Weighted cluster bounds for the Hubbard model on the honeycomb lattice with second-neighbour bonds at n = 1/4

Spin-½ electrons move on an infinite two-dimensional lattice with sites A and B in each cell. Each cell's bonds, with the far end's cell offset in brackets, are of two types:
  α (first neighbours): A–B, B–A(1,0), B–A(0,1), with t = 1
  β (second neighbours): A–A(1,0), B–B(1,0), A–A(0,1), B–B(0,1), A–A(1,−1), B–B(1,−1), with t = −0.2
Each site has nine bonds.

  H = −Σ_bonds t T_ij + Σ_sites U d_i,

with T_ij = Σ_σ (c†_iσ c_jσ + h.c.), n_i = n_i↑ + n_i↓ and d_i = n_i↑ n_i↓. Here U = 16. There are n = 1/4 electrons per site, or 1/2 per cell, and e is the ground-state energy per site. How well do clusters of 2 to 8 sites, and stars, bound e from below?

Bounds are rounded outwards (lower ones down, upper ones up), and levels are rounded down unless marked “about”; a tiny safety margin can shift even round values. Unless stated otherwise, gaps and percentages come from the printed numbers.

Single bonds. Sharing each site's terms equally among its bonds writes H − μ Σ n_i, with μ = −2.7, as a sum of two-site operators h.
  α, 3 per cell: h = −T_12 + (16/9)(d_1 + d_2) + 0.3(n_1 + n_2). Its covalent and even ionic singlets form [[0.6, −2], [−2, 107/45]]. With N = 0 to 4 electrons the lowest levels are 0, −0.7, 67/45 − (2/9)√97 ≥ −0.6998, 151/90 and 214/45.
  β, 6 per cell: h = 0.2 T_12 + (16/9)(d_1 + d_2) + 0.3(n_1 + n_2). Its covalent and even ionic singlets form [[0.6, 0.4], [0.4, 107/45]]. The levels are 0, 0.1, 67/45 − (2/45)√481 ≥ 0.5141, 223/90 and 214/45.
A cell has ⟨Σ n_i⟩ = 0.5, so e ≥ [3 × (−0.7) + 6 × (0) − 2.7 × 0.5]/2 = −1.7250.

Stars. Give each site its own terms, with μ = −1.5, and half of each of its bonds. Its neighbours then enter through a single orbital 2, with hopping ½√(Σt²).
  Σt² = 3 × 1² + 6 × 0.2², so h = −0.9 T_12 + 16 d_1 + 1.5 n_1, with lowest levels 0, 0.75 − 0.15√61 ≥ −0.4216, −0.7480, 1.4538 and 19 for N = 0 to 4.
So e ≥ [2 × (−0.7480) − 1.5 × 0.5]/2 = −1.1230.

Upper bounds come from trial states. Uncorrelated sites, filled at random so as to minimize just the on-site terms, have energy 0. A Hartree–Fock state (local spins up to 0.12, a net spin of 0.12 per site) gives e ≤ −0.4477. Separate strips holding 13/18 of the bonds, in matrix-product states of bond dimension 50, give e ≤ −0.4223. A gap is the distance from a lower bound to −0.4477, relative to the energy 0.4477 gained over the uncorrelated sites.

Anderson's clusters. Averaging a ground state over the lattice's symmetries keeps its energy and gives equivalent terms equal means. All sites are equivalent. So if a cluster operator h has the same total coefficient, for each type of term, as one cell of H − μ Σ n_i, then 2e − 0.5μ = ⟨h⟩, which is at least the lowest level λ of h over all sectors of particle number and Sᶻ. Each bound has its own best μ, and a cluster's means refer to a mixture of the lowest states of h with the right density. The table gives the lower bound on e when each total is shared equally, and when the shares are optimized. Sites are named by position, so B10 is site B of cell (1,0).
row | sites | shape | bonds | largest sector | equal weights | optimized | gap | seconds
(a) | A00 B00 A01 | triangle | 2α 1β | 9 | −0.6018 | −0.5344 | 19% | <0.1
(b) | A00 B00 A01 A10 | complete graph | 3α 3β | 36 | −0.6889 | −0.4626 | 3.3% | <0.1
(c) | A01 B01 A10 B10 A11 | four triangles | 4α 4β | 100 | −0.6442 | −0.5251 | 17% | <0.1
(d) | A00 B00 A01 B01 A10 | five triangles | 4α 4β | 100 | −0.6210 | −0.4626 | 3.3% | <0.1
(e) | B00 A01 B01 A10 B10 A11 | eight triangles | 6α 6β | 400 | −0.5251 | −0.5251 | 17% | 0.1
(f) | A01 B01 A02 B10 A11 B11 | eight triangles | 5α 6β | 400 | −0.6337 | −0.4626 | 3.3% | 0.2
(g) | A00 B00 A01 B01 A10 B10 A11 | eleven triangles | 7α 8β | 1225 | −0.5361 | −0.4625 | 3.3% | 1
(h) | A01 B01 A02 B02 B10 A11 B11 | ten triangles | 6α 8β | 1225 | −0.6463 | −0.4625 | 3.3% | 2
(i) | A01 B01 A02 B02 B10 A11 B11 A12 | 14 triangles | 8α 10β | 4900 | −0.5519 | −0.4621 | 3.2% | 12
(j) | A01 B01 A02 A10 B10 A11 B11 A20 | 13 triangles | 7α 10β | 4900 | −0.6605 | −0.4622 | 3.2% | 9
With equal weights (b), (c), (d), (f), (g), (h), (i) and (j) each lose to some smaller cluster. Optimized, (b) with 4 sites beats every equal-weight row. At equal size, optimized (f) beats (e) despite having fewer bonds.

Number the sites as listed, from 1. Row (a) has bonds α 12 23, β 13. Its optimized weights, at μ = −2.14, round to
  h = −3(T_12 + T_23)/2 + 1.2 T_13 + 21.33(d_1 + d_3)/2 + 10.67 d_2 + 2.4(n_1 + n_3)/2 + 1.88 n_2.
With 0, 1, 2, … electrons the lowest levels are about 0.000, 0.000, 0.003, 3.10, 12.47, 25.62, 40.56. The proved minimum gives e ≥ [−0.0001 − 2.14 × 0.5]/2 ≥ −0.5351. A separate certificate, not shown, has less rounded coefficients, and its own minimum over all particle numbers gives −0.5344.

Row (b) has bonds α 12 23 24, β 13 14 34. In its certificate, at μ = −1.85, h is the sum over rows of the coefficient times the average of the operators.
operators | equal share | mean at equal shares (uncertified) | optimized coefficient, rounded
d_i, total 32:
  d_1, d_3, d_4 | 3/4 | 0.00 | 24
  d_2 | 1/4 | 0.00 | 8
n_i, total 3.7:
  n_1, n_3, n_4 | 3/4 | 0.13 | 1.2
  n_2 | 1/4 | 0.61 | 2.5
The terms that leave no choice add −3(T_12 + T_23 + T_24)/3 + 1.2(T_13 + T_14 + T_34)/3.
The levels are about 0.000, 0.000, 0.000, 0.000, 2.74, 10.17, 17.72, 27.70, 39.40. The proved minimum gives e ≥ [−0.0001 − 1.85 × 0.5]/2 ≥ −0.4626. Equal weights let ⟨n_2⟩ exceed ⟨n_1⟩ by 0.48, and the optimum brings both to about 0.25.

Reweighting (b) gains 0.2263, or 94% of its gap at equal weights. By the unrounded bounds of separate runs, reweighting only n_i gives over 99% of that gain and only d_i gives under 1%.

The gap 0.0149 of (b) splits among the terms of H by the difference of their uncertified means:
term | coefficient per site | mean in the bound | in the best trial state | part of the gap
T_ij on α bonds | −1.5 | 0.4167 | 0.3644 | 0.0785
T_ij on β bonds | 0.6 | 0.2708 | 0.1647 | −0.0637
d_i | 16 | 0.0000 | 0.0000 | 0.0000
These approximate parts add up to 0.0148.

Result: −0.4621 ≤ e ≤ −0.4477, a gap of 3.2%. The lower bound comes from row (i), by a separate certificate that is not shown.